The hyperfine ground state of a trapped electron with 120 nuclei

A spin 1/2, S₁, has H = Σ A S₁·I (model values, MHz) with 6 × ¹⁹F (I = 1/2, A = 60), 6 × ²³Na (I = 3/2, A = 30), 12 × ³⁵Cl (I = 3/2, A = 24), 24 × ²³Na (I = 3/2, A = 10), 24 × ³⁹K (I = 3/2, A = 8), 24 × ¹⁹F (I = 1/2, A = 5) and 24 × ³⁹K (I = 3/2, A = 4). Bound the lowest energy E₀.

Bounds are rounded outwards (lower ones down, upper ones up), term by term in the sums for δ and for the coupled state. Errors come from the printed bounds.

E₀ is at least the sum of the minima of H's parts, and for spins a ≤ b a dot product lies between −a(b+1) and ab. Nucleus by nucleus, E₀ ≥ −6×60×(1/2)×(1/2 + 1) − 6×30×(1/2)×(3/2 + 1) − 12×24×(1/2)×(3/2 + 1) − 24×10×(1/2)×(3/2 + 1) − 24×8×(1/2)×(3/2 + 1) − 24×5×(1/2)×(1/2 + 1) − 24×4×(1/2)×(3/2 + 1) = −1605.

Call the groups' total spins S₂ to S₈. A star of bonds has no sign problem, so by Perron–Frobenius the ground state has each at its largest size, K = 6×1/2 = 3 for S₂, 6×3/2 = 9 for S₃, 12×3/2 = 18 for S₄, 24×3/2 = 36 for S₅, 24×3/2 = 36 for S₆, 24×1/2 = 12 for S₇ and 24×3/2 = 36 for S₈. Lieb–Mattis gives its total spin, S = |3 + 9 + 18 + 36 + 36 + 12 + 36 − 1/2| = 299/2. The collinear state gives E₀ ≤ −(1/2)×(60×3 + 30×9 + 24×18 + 10×36 + 8×36 + 5×12 + 4×36) = −867, and group by group E₀ ≥ −60×(1/2)×(3 + 1) − 30×(1/2)×(9 + 1) − 24×(1/2)×(18 + 1) − 10×(1/2)×(36 + 1) − 8×(1/2)×(36 + 1) − 5×(1/2)×(12 + 1) − 4×(1/2)×(36 + 1) = −937.5.

Slice the couplings into nested layers, each with one coupling to a sum of spins S(…):
  30 S₁·S₂ ≥ −30×(1/2)×(3 + 1) = −60
  6 S₁·S(2,3) ≥ −6×(1/2)×(12 + 1) = −39
  14 S₁·S(2,3,4) ≥ −14×(1/2)×(30 + 1) = −217
  2 S₁·S(2,3,4,5) ≥ −2×(1/2)×(66 + 1) = −67
  3 S₁·S(2…6) ≥ −3×(1/2)×(102 + 1) = −154.5
  S₁·S(2…7) ≥ −1×(1/2)×(114 + 1) = −57.5
  4 S₁·S(2…8) ≥ −4×(1/2)×(150 + 1) = −302
So E₀ ≥ −897.

For spin 1/2 and A > 0 the ground state has every group up and the central spin down, mixed with single flip-flops. Its energy is −ΣAK/2 − δ, where the secular equation reads δ = Σ A²K/(2ΣAK + 2δ − A). Here 2ΣAK = 3468 and A²K = 60²×3 = 10800, 30²×9 = 8100, 24²×18 = 10368, 10²×36 = 3600, 8²×36 = 2304, 5²×12 = 300, 4²×36 = 576. The right side falls with δ, so upper and lower bounds alternate, starting from half the largest A:
  δ ≤ 30 gives δ ≥ 10800/3468 + 8100/3498 + 10368/3504 + 3600/3518 + 2304/3520 + 300/3523 + 576/3524 ≥ 3.11 + 2.31 + 2.95 + 1.02 + 0.65 + 0.08 + 0.16 = 10.28
  δ ≥ 10.28 gives δ ≤ 10800/3428.56 + 8100/3458.56 + 10368/3464.56 + 3600/3478.56 + 2304/3480.56 + 300/3483.56 + 576/3484.56 ≤ 3.16 + 2.35 + 3 + 1.04 + 0.67 + 0.09 + 0.17 = 10.48
  δ ≤ 10.48 gives δ ≥ 10800/3428.96 + 8100/3458.96 + 10368/3464.96 + 3600/3478.96 + 2304/3480.96 + 300/3483.96 + 576/3484.96 ≥ 3.149 + 2.341 + 2.992 + 1.034 + 0.661 + 0.086 + 0.165 = 10.428
  δ ≥ 10.428 gives δ ≤ 10800/3428.856 + 8100/3458.856 + 10368/3464.856 + 3600/3478.856 + 2304/3480.856 + 300/3483.856 + 576/3484.856 ≤ 3.15 + 2.342 + 2.993 + 1.035 + 0.662 + 0.087 + 0.166 = 10.435
So E₀ ≥ −(3468/4 + 10.435) = −877.435, and E₀ ≤ −877.428.

From above, couple spins of sizes a and b to c (a ⊗ b → c), step by step. In a coupled state Sᵢ acts as gᵢS(X) (projection theorem), with g = 1 at first. Joining X to Y adds the energy G times the product S(X)·S(Y), where G = Σ A gᵢgⱼ over the bonds between them:
  Align S(2…6) to 102: g = 1/34 for spin 3, 3/34 for spin 9, 3/17 for spin 18 and 6/17 for spin 36.
  Align S(7,8) to 48: g = 1/4 for spin 12 and 3/4 for spin 36.
  S₁ with S(2…6), 1/2 ⊗ 102 → 203/2: product (10403.75 − 0.75 − 10506)/2 = −51.5, G = 60×(1/34) + 30×(3/34) + 24×(3/17) + 10×(6/17) + 8×(6/17) = 15, energy −772.5; g scales by (0.75 − 51.5)/10403.75 = −1/205 and 206/205.
  S(1…6) with S(7,8), 203/2 ⊗ 48 → 299/2: product (22499.75 − 10403.75 − 2352)/2 = 4872, G = 5×(−1/205)×(1/4) + 4×(−1/205)×(3/4) = −17/820, energy < −101.00.
So E₀ ≤ −772.5 − 101.00 = −873.50, with S = 299/2.

Diagonalizing 8 states certifies −877.4320 ≤ E₀ ≤ −877.4319 MHz. Measured from the upper end, and relative to the 10.4319 that it gains below the collinear state, the errors are 6974% for nuclei, 576% for groups, 188% for layers, 0.030% for δ's lower bound on E₀ and 38% for the coupled state. At total Sᶻ = 299/2, ⟨Sᶻ⟩ ≈ −0.494 for S₁, 2.998 for S₂, 8.999 for S₃, 17.998 for S₄, 35.999 for S₅, 36.000 for S₆, 12.000 for S₇ and 36.000 for S₈.